NH₃⁹⁺ as an even chain, lowest π state: a lower bound from the local energy of a combination of Slater functions

An electron moves around these fixed nuclei, with positions (x, y, z) in bohr:
  1: charge 7 at (0, 0, −0.02)
  2: charge 1 at (0, 0, 1.18)
  3: charge 1 at (0, 0, 2.38)
  4: charge 1 at (0, 0, 3.58)
E is the lowest level that is odd in x. In atomic units, without the constant repulsion between the nuclei, H = −∇²/2 + V, where V is the sum over the nuclei of −(charge)/(distance from the nucleus). The lowest such state is χ = x times a positive function, as it has no nodes beyond those that its symmetry forces. Since ∇²χ = 0, ∇²(χf) = χΔf, where Δf = ∇²f + 2∇χ·∇f/χ.
A variational calculation with many Gaussians gives E ≈ −7.590 (computed). The task is to prove a lower bound without a basis set.

Terms that are alike share a coefficient, and are written as sums:
  Σ is over all the nuclei
  Σ_A is over nucleus 1
  Σ_B is over nucleus 2
  Σ_C is over nucleus 3
  Σ_D is over nucleus 4
  Σ_K is over the pair (1, 2), 1.2 apart
  Σ_L is over the pair (2, 3), 1.2 apart
  Σ_M is over the pair (3, 4), 1.2 apart
Inside a sum, a is the electron's distance from the first nucleus and b from the second. So |∇a| = 1 and Δa = 4/a, and c = ∇a·∇b is the cosine of the angle between the directions to the two nuclei. Also r² = x² + y² + z².

For a positive function P, which may have cusps but no kink across a surface, the local energy of φ = χP is
  W = Hφ/φ = V − ΔP/(2P).
For any state ψ of this symmetry, integration by parts gives ⟨ψ|H − W|ψ⟩ = ∫|∇ψ − ψ∇φ/φ|²/2 ≥ 0, so E ≥ inf W (Barta's inequality). If P is a linear combination of fixed functions, W ≥ a given bound is one linear constraint on the coefficients for each point, so the best bound comes from linear programs, and needs no integrals. Only a few constraints are active. Adding a multiple of f to P changes W at the rate ((V − W)f − Δf/2)/P. The sum of these rates, weighted by the active constraints' Lagrange multipliers, is the rate at which the best bound starts to change, so it gives the coefficient's sign. The exception is an f that outgrows P far away, as a negative coefficient would then make P negative. Limits are for ε → 0⁺. Where W diverges, the constraint is that its leading coefficient is not negative, and the rates are those of that coefficient. The rates use the printed coefficients. Multipliers and optimized values are only computed. The multipliers add up to 1, apart from those where W diverges, and negligible ones are left out. “Proved” means that P > 0 and W ≥ the bound were verified for all configurations by interval arithmetic on boxes, with 1/r as a coordinate far away, and with each pole bounded through its coefficient. Proved bounds are rounded down, and the gaps and their percentages come from the bounds and E as printed.

Far away, W tends to −k²/2 if P falls off as exp(−kr), so the bound can only approach E if k ≤ √(−2E) ≈ 3.90. Start with equal orbitals on all the nuclei, P = Σ(exp(−3.5a)). At a nucleus, W has a pole with coefficient 7/P minus the charge. For one nucleus of each kind:
  nucleus 1: P ≈ 1.015, coefficient −0.103
  nucleus 2: P ≈ 1.030, coefficient 5.796
  nucleus 3: P ≈ 1.030, coefficient 5.796
  nucleus 4: P ≈ 1.015, coefficient 5.897
A negative pole leaves W unbounded below, so this gives no bound.

Each new term comes from a scan of simple ones, with exponents and constants sized from the variational calculation. Every candidate in turn is added, with all the coefficients roughly optimized, and is set aside if that fails or makes them very large. One of the rest is picked by how close its bound comes to the computed E, with a penalty for a long formula. The other candidates shown are sampled afterwards, favouring those that gain, but leaving out any that beat it or nearly tie. Pairs of the candidates shown are tried too, though some may be skipped. A pair is kept only if it looks clearly better than those tried that include the term picked and have no tiny coefficient. The search also tries dropping a term that it added earlier. These tries are reported only when they are adopted.

Round 1. About 130 candidates are tried for a term βf, including these:
  f = Σ_M((a² − b²) exp(−6a)), Δf = Σ_M((−48a + 24b²/a + 36a² − 36b² + 24bc) exp(−6a)).
  f = Σ_K(exp(−2.8a − 0.7b)), Δf = Σ_K((−11.2/a − 2.8/b + 0.49(17 + 8c)) exp(−2.8a − 0.7b)).
  f = Σ_L(a exp(−3.5b)), Δf = Σ_L((4/a − 14a/b + 12.25a − 7c) exp(−3.5b)). It outgrows P far away, so β ≥ 0.
  f = Σ_K(exp(−5a − 5b)), Δf = Σ_K((−20/a − 20/b + 50 + 50c) exp(−5a − 5b)).
  f = Σ_A(a exp(−10a)), Δf = Σ_A((4/a − 60 + 100a) exp(−10a)).
With all the coefficients optimized again:
  f | best β | bound
  Σ_M((a² − b²) exp(−6a)) | no bound
  Σ_K(exp(−2.8a − 0.7b)) | −0.18 | −10.5
  Σ_L(a exp(−3.5b)) | no bound
  Σ_K(exp(−5a − 5b)) | 17 | −8.9
  Σ_A(a exp(−10a)) | −0.054 | −10.0
Keep Σ_K(exp(−5a − 5b)), so that P = Σ(exp(−3.5a)) + β Σ_K(exp(−5a − 5b)).
With β = 20, E ≥ −8.92 is proved, which leaves a gap of 1.3 to the computed E.
At the optimum, the active constraint is:
  (1) (0.5, 0, 0.36), 0.63 from nucleus 1: multiplier 1

Round 2. About 130 candidates are tried for a term γf, including these:
  f = Σ_B(exp(−3.5a)), Δf = Σ_B((12.25 − 14/a) exp(−3.5a)).
  f = Σ_M(exp(−3.5a − 1.75b)), Δf = Σ_M((−14/a − 7/b + 3.0625(5 + 4c)) exp(−3.5a − 1.75b)).
  f = Σ_M((a − b) exp(−3.5a)), Δf = Σ_M((4/a − 4/b − 21 + 14b/a + 12.25a − 12.25b + 7c) exp(−3.5a)).
  f = Σ_K((a + b)² exp(−1.75a − 1.75b)), Δf = Σ_K((8(a + b)/a − 7(a + b)²/a + 8(a + b)/b − 7(a + b)²/b + 4(1 + c) − 14(1 + c)(a + b) + 6.125(1 + c)(a + b)²) exp(−1.75a − 1.75b)). It outgrows P far away, so γ ≥ 0.
  f = Σ_L(exp(−3.5b)/(2 + a)), Δf = Σ_L((−14/(b(2 + a)) + 12.25/(2 + a) − 4/(a(2 + a)²) + 7c/(2 + a)² + 2/(2 + a)³) exp(−3.5b)).
With all the coefficients optimized again:
  f | rate at (1) | best γ | bound
  Σ_B(exp(−3.5a)) | −0.65 | −0.86 | −8.33
  Σ_M(exp(−3.5a − 1.75b)) | −0.00020 | no gain (meaning under about 1% of what is left to gain)
  Σ_M((a − b) exp(−3.5a)) | 0.034 | 0.65 | −8.89
  Σ_K((a + b)² exp(−1.75a − 1.75b)) | −1.0 | no gain
  Σ_L(exp(−3.5b)/(2 + a)) | −0.011 | −2.6 | −8.88
Keep Σ_B(exp(−3.5a)), so that P = Σ(exp(−3.5a)) + β Σ_K(exp(−5a − 5b)) + γ Σ_B(exp(−3.5a)).
With γ = −0.9 and β = 3, E ≥ −8.34 is proved, which leaves a gap of 0.75.
At the optimum, the active constraint is:
  (1) (0.54, 0, 0.57), 0.80 from nucleus 1: multiplier 1

Round 3. About 130 candidates are tried for a term δf, including these:
  f = Σ_A(a exp(−6a)), Δf = Σ_A((4/a − 36 + 36a) exp(−6a)).
  f = z exp(−3.5√(1 + r²))/(1 + r²), Δf = (−24.5z/((1 + r²)√(1 + r²)) − 14z/(1 + r²)² + 12.25r²z/(1 + r²)² + 17.5r²z/((1 + r²)²√(1 + r²)) + 8r²z/(1 + r²)³) exp(−3.5√(1 + r²)).
  f = Σ_L(exp(−3.5a)/(2 + b)), Δf = Σ_L((−14/(a(2 + b)) + 12.25/(2 + b) − 4/(b(2 + b)²) + 7c/(2 + b)² + 2/(2 + b)³) exp(−3.5a)).
  f = Σ_L((b² − a²) exp(−6b)), Δf = Σ_L((24a²/b − 48b − 36a² + 24ac + 36b²) exp(−6b)).
  f = z² exp(−3.5√(1 + r²))/(1 + r²), Δf = (2/(1 + r²) − 31.5z²/((1 + r²)√(1 + r²)) − 18z²/(1 + r²)² + 12.25r²z²/(1 + r²)² + 17.5r²z²/((1 + r²)²√(1 + r²)) + 8r²z²/(1 + r²)³) exp(−3.5√(1 + r²)).
With all the coefficients optimized again:
  f | rate at (1) | best δ | bound
  Σ_A(a exp(−6a)) | −0.11 | −0.69 | −8.25
  z exp(−3.5√(1 + r²))/(1 + r²) | 0.33 | 1.5 | −7.89
  Σ_L(exp(−3.5a)/(2 + b)) | −0.14 | −1.0 | −8.21
  Σ_L((b² − a²) exp(−6b)) | −0.0047 | −2.1 | −8.32
  z² exp(−3.5√(1 + r²))/(1 + r²) | 0.22 | 1.9 | −7.97
Keep z exp(−3.5√(1 + r²))/(1 + r²), so that P = Σ(exp(−3.5a)) + β Σ_K(exp(−5a − 5b)) + γ Σ_B(exp(−3.5a)) + δz exp(−3.5√(1 + r²))/(1 + r²).
With δ = 1.45, γ = −0.9 and β = 3, E ≥ −7.89 is proved, which leaves a gap of 0.30.
At the optimum, the active constraints are:
  (1) (0.53, 0, 0.61), 0.78 from nucleus 2: multiplier 0.67
  (2) (0, 0, −0.9), 0.88 from nucleus 1: multiplier 0.33

Round 4. So far k = 3.5. Try other values in P = Σ(exp(−ka)) + β Σ_K(exp(−5a − 5b)) + γ Σ_B(exp(−ka)) + δz exp(−k√(1 + r²))/(1 + r²), optimizing the coefficients for each:
  k = 2.8: set aside (meaning that the optimization failed, or made a coefficient far larger)
  k = 3.1: set aside
  k = 3.3: −10.298
  k = 3.5: −7.888
  k = 3.6: −7.996
  k = 3.8: −8.262
So k stays at 3.5.

Round 5. About 130 candidates are tried for a term ηf, including these:
  f = Σ_K(exp(−3.5a − 1.75b)), Δf = Σ_K((−14/a − 7/b + 3.0625(5 + 4c)) exp(−3.5a − 1.75b)).
  f = Σ_B(a² exp(−10a)), Δf = Σ_B((10 − 80a + 100a²) exp(−10a)).
  f = Σ_K((b − a) exp(−3.5b)), Δf = Σ_K((−4/a + 4/b − 21 + 14a/b − 12.25a + 12.25b + 7c) exp(−3.5b)).
  f = Σ_C(a² exp(−6a)), Δf = Σ_C((10 − 48a + 36a²) exp(−6a)).
  f = Σ_L(exp(−0.7a − 2.8b)), Δf = Σ_L((−2.8/a − 11.2/b + 0.49(17 + 8c)) exp(−0.7a − 2.8b)).
  f = Σ_K((a − b) exp(−3.5a)), Δf = Σ_K((4/a − 4/b − 21 + 14b/a + 12.25a − 12.25b + 7c) exp(−3.5a)).
With all the coefficients optimized again:
  f | rates at (1), (2) | weighted sum | best η | bound
  Σ_K(exp(−3.5a − 1.75b)) | 0.67, −0.16 | 0.40 | 0.38 | −7.794
  Σ_B(a² exp(−10a)) | −0.034, −0.0000033 | −0.023 | −3.4 | −7.819
  Σ_K((b − a) exp(−3.5b)) | 3.5, −0.057 | 2.3 | 0.042 | −7.810
  Σ_C(a² exp(−6a)) | −0.0068, −0.0000094 | −0.0046 | −8.3 | −7.850
  Σ_L(exp(−0.7a − 2.8b)) | −0.18, −0.0029 | −0.12 | −0.50 | −7.828
  Σ_K((a − b) exp(−3.5a)) | 3.2, −2.6 | 1.3 | 0.011 | −7.876
Keep Σ_K(exp(−3.5a − 1.75b)), so that P = Σ(exp(−3.5a)) + β Σ_K(exp(−5a − 5b)) + γ Σ_B(exp(−3.5a)) + δz exp(−3.5√(1 + r²))/(1 + r²) + η Σ_K(exp(−3.5a − 1.75b)).
With η = 0.4, δ = 1.15, γ = −0.88 and β = 1.3, E ≥ −7.8 is proved, which leaves a gap of 0.21.
At the optimum, the active constraints are:
  (1) (0.76, 0, 0.65), 0.93 from nucleus 2: multiplier 0.68
  (2) (0, 0, −0.8), 0.78 from nucleus 1: multiplier 0.32
  (3) (ε, 0, −0.02), on nucleus 1: the coefficient of 1/ε in W, multiplier 1.7

Round 6. About 130 candidates are tried for a term ζf, including these:
  f = Σ_C(exp(−3.5a)), Δf = Σ_C((12.25 − 14/a) exp(−3.5a)).
  f = Σ_M((a − b)² exp(−1.75a − 1.75b)), Δf = Σ_M((8(a − b)/a − 7(a − b)²/a − 8(a − b)/b − 7(a − b)²/b + 4(1 − c) + 6.125(1 + c)(a − b)²) exp(−1.75a − 1.75b)).
  f = z exp(−3.5√(0.3 + r²))/(0.3 + r²), Δf = (−24.5z/((0.3 + r²)√(0.3 + r²)) − 14z/(0.3 + r²)² + 12.25r²z/(0.3 + r²)² + 17.5r²z/((0.3 + r²)²√(0.3 + r²)) + 8r²z/(0.3 + r²)³) exp(−3.5√(0.3 + r²)).
  f = Σ_D(exp(−3.5a)), Δf = Σ_D((12.25 − 14/a) exp(−3.5a)).
  f = Σ_B(exp(−3.5a)/(2 + a)), Δf = Σ_B((−14/(a(2 + a)) + 12.25/(2 + a) − 4/(a(2 + a)²) + 7/(2 + a)² + 2/(2 + a)³) exp(−3.5a)).
  f = Σ_D(a exp(−3.5a)), Δf = Σ_D((4/a − 21 + 12.25a) exp(−3.5a)). It outgrows P far away, so ζ ≥ 0.
With all the coefficients optimized again:
  f | rates at (1), (2), (3) | weighted sum | best ζ | bound
  Σ_C(exp(−3.5a)) | −0.12, −0.0015, −0.0015 | −0.085 | −1.0 | −7.710
  Σ_M((a − b)² exp(−1.75a − 1.75b)) | −0.021, −0.00027, −0.00026 | −0.015 | −5.0 | −7.720
  z exp(−3.5√(0.3 + r²))/(0.3 + r²) | 0.48, −2.2, 0.065 | −0.27 | −0.036 | −7.790
  Σ_D(exp(−3.5a)) | −0.0031, −0.000025, −0.000022 | −0.0022 | no gain
  Σ_B(exp(−3.5a)/(2 + a)) | −0.066, −0.023, −0.031 | −0.10 | −0.43 | −7.747
  Σ_D(a exp(−3.5a)) | −0.0075, −0.000098, −0.000081 | −0.0053 | no gain
Keep Σ_C(exp(−3.5a)), so that P = Σ(exp(−3.5a)) + β Σ_K(exp(−5a − 5b)) + γ Σ_B(exp(−3.5a)) + δz exp(−3.5√(1 + r²))/(1 + r²) + η Σ_K(exp(−3.5a − 1.75b)) + ζ Σ_C(exp(−3.5a)).
With ζ = −0.99, η = 0.4, δ = 0.99, γ = −0.93 and β = 0.5, E ≥ −7.714 is proved, which leaves a gap of 0.12.
At the optimum, the active constraints are:
  (1) (0.73, 0, 0.65), 0.90 from nucleus 2: multiplier 0.64
  (2) (0, 0, −0.8), 0.78 from nucleus 1: multiplier 0.36
  (3) (ε, 0, −0.02), on nucleus 1: the coefficient of 1/ε in W, multiplier 1.8

Round 7. About 130 candidates are tried for a term κf, including these:
  f = Σ_D(a² exp(−3.5a)), Δf = Σ_D((10 − 28a + 12.25a²) exp(−3.5a)). It outgrows P far away, so κ ≥ 0.
  f = Σ_B(a exp(−6a)), Δf = Σ_B((4/a − 36 + 36a) exp(−6a)).
  f = z² exp(−3.5√(1 + r²))/(1 + r²).
  f = Σ_K((a + b) exp(−1.75a − 1.75b)), Δf = Σ_K((4/a − 7(a + b)/a + 4/b − 7(a + b)/b − 7(1 + c) + 6.125(1 + c)(a + b)) exp(−1.75a − 1.75b)). It outgrows P far away, so κ ≥ 0.
With all the coefficients optimized again:
  f | rates at (1), (2), (3) | weighted sum | best κ | bound
  Σ_D(a² exp(−3.5a)) | −0.020, −0.00038, −0.00029 | −0.013 | no gain
  Σ_B(a exp(−6a)) | −0.19, −0.0027, −0.0060 | −0.13 | −0.32 | −7.671
  z² exp(−3.5√(1 + r²))/(1 + r²) | 0.21, 0.57, −0.000080 | 0.34 | 0.24 | −7.669
  Σ_K((a + b) exp(−1.75a − 1.75b)) | 4.2, −0.34, −0.72 | 1.3 | 0.010 | −7.702
Keep z² exp(−3.5√(1 + r²))/(1 + r²), so that P = Σ(exp(−3.5a)) + β Σ_K(exp(−5a − 5b)) + γ Σ_B(exp(−3.5a)) + δz exp(−3.5√(1 + r²))/(1 + r²) + η Σ_K(exp(−3.5a − 1.75b)) + ζ Σ_C(exp(−3.5a)) + κz² exp(−3.5√(1 + r²))/(1 + r²).
With κ = 0.25, ζ = −0.99, η = 0.36, δ = 1.14, γ = −0.972 and β = 0, E ≥ −7.673 is proved, which leaves a gap of 0.083.

In all, P = Σ(exp(−3.5a)) − 0.972 Σ_B(exp(−3.5a)) + 1.14z exp(−3.5√(1 + r²))/(1 + r²) + 0.36 Σ_K(exp(−3.5a − 1.75b)) − 0.99 Σ_C(exp(−3.5a)) + 0.25z² exp(−3.5√(1 + r²))/(1 + r²)
gives E ≥ −7.673. The gap is 1.1% of the binding energy, −E.